Lehmann's and Ritz's bounds from two functions for a linear rotor in an axial field

(a) A linear rotor has H = L² + V with V = −(1/4) cos θ + (1/2) cos²θ, in units of its rotational constant. E₀ < E₁ < … are its levels among functions of θ alone. Enclose E₀ and E₁ with 2 × 2 matrices.
(b) As in (a), with V = −(1/4) cos θ + 2 cos²θ.
(c) As in (a), with V = −(1/4) cos θ + 4 cos²θ.

Bounds, including those on roots, are rounded outwards (lower ones down, upper ones up). Percentage gaps come from the rounded numbers as printed.

(a) Here ∇²ψ = ψ″ + ψ′ cot θ, with weight sin θ. With c = cos θ ∈ [−1, 1], V = c²/2 − c/4.

Without V, level n is n(n + 1). Since
  V + 1/32 = c²/2 − c/4 + 1/32 = (1/2)(c − 1/4)² ≥ 0
min–max gives E₂ ≥ 6 − 1/32 = 191/32 > 23/4.

Put K = H − 23/4, and take χ₁ = 1 and χ₂ = c. Then Kχ₁ = c²/2 − c/4 − 23/4 and Kχ₂ = c³/2 − c²/4 − 15c/4. Averaging over the normalized measure, ⟨cⁿ⁺²⟩/⟨cⁿ⟩ = (n + 1)/(n + 3) and odd moments vanish, so ⟨c²⟩ = 1/3, ⟨c⁴⟩ = 1/5 and ⟨c⁶⟩ = 1/7. Then
  A₁₁ = (χ₁, Kχ₁) = ⟨c²/2 − c/4 − 23/4⟩ = 1/6 − 23/4 = −67/12
  A₁₂ = (χ₁, Kχ₂) = ⟨c³/2 − c²/4 − 15c/4⟩ = −1/12
  A₂₂ = (χ₂, Kχ₂) = ⟨c⁴/2 − c³/4 − 15c²/4⟩ = 1/10 − 5/4 = −23/20
  B₁₁ = (Kχ₁, Kχ₁) = ⟨c⁴/4 − c³/4 − 91c²/16 + 23c/8 + 529/16⟩ = 1/20 − 91/48 + 529/16 = 1873/60
  B₁₂ = (Kχ₁, Kχ₂) = ⟨c⁵/4 − c⁴/4 − 75c³/16 + 19c²/8 + 345c/16⟩ = −1/20 + 19/24 = 89/120
  B₂₂ = (Kχ₂, Kχ₂) = ⟨c⁶/4 − c⁵/4 − 59c⁴/16 + 15c³/8 + 225c²/16⟩ = 1/28 − 59/80 + 75/16 = 279/70
and the overlaps are S = [[1, 0], [0, 1/3]]. A is negative definite, with determinant 2309/360.

Write E = 23/4 − s. Ritz's det(A + sS) = 0 is 120s² − 1084s + 2309 = 0, with roots of at least 5.593 and 3.4402. Lehmann's det(B + sA) = 0 is 646520s² − 5849336s + 12486161 = 0, with roots of at most 5.5966 and 3.4509. The latter is Ritz's method for 1/K on the vectors Kχ, and gives lower bounds on E₀ and E₁, since K has no third negative level.

So 0.1534 ≤ E₀ ≤ 0.1570 and 2.2991 ≤ E₁ ≤ 2.3098, gaps of 0.17% and 0.50% of the numerical spacing. The uncertified numerical values are 0.15372 and 2.30326.

(b) With c = cos θ ∈ [−1, 1], V = 2c² − c/4.

Without V, level n is n(n + 1). Since
  V + 1/96 = 2c² − c/4 + 1/96 = 2(c − 1/16)² + 1/384 ≥ 0
min–max gives E₂ ≥ 6 − 1/96 = 575/96 > 35/6.

Put K = H − 35/6, and take χ₁ = 1 and χ₂ = c. Then Kχ₁ = 2c² − c/4 − 35/6 and Kχ₂ = 2c³ − c²/4 − 23c/6. Averaging over the normalized measure, ⟨cⁿ⁺²⟩/⟨cⁿ⟩ = (n + 1)/(n + 3) and odd moments vanish, so ⟨c²⟩ = 1/3, ⟨c⁴⟩ = 1/5 and ⟨c⁶⟩ = 1/7. Then
  A₁₁ = (χ₁, Kχ₁) = ⟨2c² − c/4 − 35/6⟩ = 2/3 − 35/6 = −31/6
  A₁₂ = (χ₁, Kχ₂) = ⟨2c³ − c²/4 − 23c/6⟩ = −1/12
  A₂₂ = (χ₂, Kχ₂) = ⟨2c⁴ − c³/4 − 23c²/6⟩ = 2/5 − 23/18 = −79/90
  B₁₁ = (Kχ₁, Kχ₁) = ⟨4c⁴ − c³ − 1117c²/48 + 35c/12 + 1225/36⟩ = 4/5 − 1117/144 + 1225/36 = 6497/240
  B₁₂ = (Kχ₁, Kχ₂) = ⟨4c⁵ − c⁴ − 925c³/48 + 29c²/12 + 805c/36⟩ = −1/5 + 29/36 = 109/180
  B₂₂ = (Kχ₂, Kχ₂) = ⟨4c⁶ − c⁵ − 733c⁴/48 + 23c³/12 + 529c²/36⟩ = 4/7 − 733/240 + 529/108 = 36521/15120
and the overlaps are S = [[1, 0], [0, 1/3]]. A is negative definite, with determinant 9781/2160.

Write E = 35/6 − s. Ritz's det(A + sS) = 0 is 720s² − 5616s + 9781 = 0, with roots of at least 5.174 and 2.625. Lehmann's det(B + sA) = 0 is 16432080s² − 131147984s + 235946265 = 0, with roots of at most 5.243 and 2.74.

So 0.590 ≤ E₀ ≤ 0.660 and 3.093 ≤ E₁ ≤ 3.209, gaps of 2.7% and 4.5% of the numerical spacing. The uncertified numerical values are 0.6045 and 3.1743.

(c) With c = cos θ ∈ [−1, 1], V = 4c² − c/4.

Without V, level n is n(n + 1). Since
  V + 1/8 = 4c² − c/4 + 1/8 = 4(c − 1/32)² + 31/256 ≥ 0
min–max gives E₂ ≥ 6 − 1/8 = 47/8.

Put K = H − 47/8, and take χ₁ = 1 and χ₂ = c. Then Kχ₁ = 4c² − c/4 − 47/8 and Kχ₂ = 4c³ − c²/4 − 31c/8. Averaging over the normalized measure, ⟨cⁿ⁺²⟩/⟨cⁿ⟩ = (n + 1)/(n + 3) and odd moments vanish, so ⟨c²⟩ = 1/3, ⟨c⁴⟩ = 1/5 and ⟨c⁶⟩ = 1/7. Then
  A₁₁ = (χ₁, Kχ₁) = ⟨4c² − c/4 − 47/8⟩ = 4/3 − 47/8 = −109/24
  A₁₂ = (χ₁, Kχ₂) = ⟨4c³ − c²/4 − 31c/8⟩ = −1/12
  A₂₂ = (χ₂, Kχ₂) = ⟨4c⁴ − c³/4 − 31c²/8⟩ = 4/5 − 31/24 = −59/120
  B₁₁ = (Kχ₁, Kχ₁) = ⟨16c⁴ − 2c³ − 751c²/16 + 47c/16 + 2209/64⟩ = 16/5 − 751/48 + 2209/64 = 21187/960
  B₁₂ = (Kχ₁, Kχ₂) = ⟨16c⁵ − 2c⁴ − 623c³/16 + 39c²/16 + 1457c/64⟩ = −2/5 + 13/16 = 33/80
  B₂₂ = (Kχ₂, Kχ₂) = ⟨16c⁶ − 2c⁵ − 495c⁴/16 + 31c³/16 + 961c²/64⟩ = 16/7 − 99/16 + 961/192 = 1483/1344
and the overlaps are S = [[1, 0], [0, 1/3]]. A is negative definite, with determinant 2137/960.

Write E = 47/8 − s. Ritz's det(A + sS) = 0 is 960s² − 5776s + 6411 = 0, with roots of at least 4.54 and 1.46. Lehmann's det(B + sA) = 0 is 14360640s² − 101887728s + 156003893 = 0, with roots of at most 4.86 and 2.24.

So 1.01 ≤ E₀ ≤ 1.34 and 3.63 ≤ E₁ ≤ 4.42, gaps of 10% and 25% of the numerical spacing. The uncertified numerical values are 1.123 and 4.287.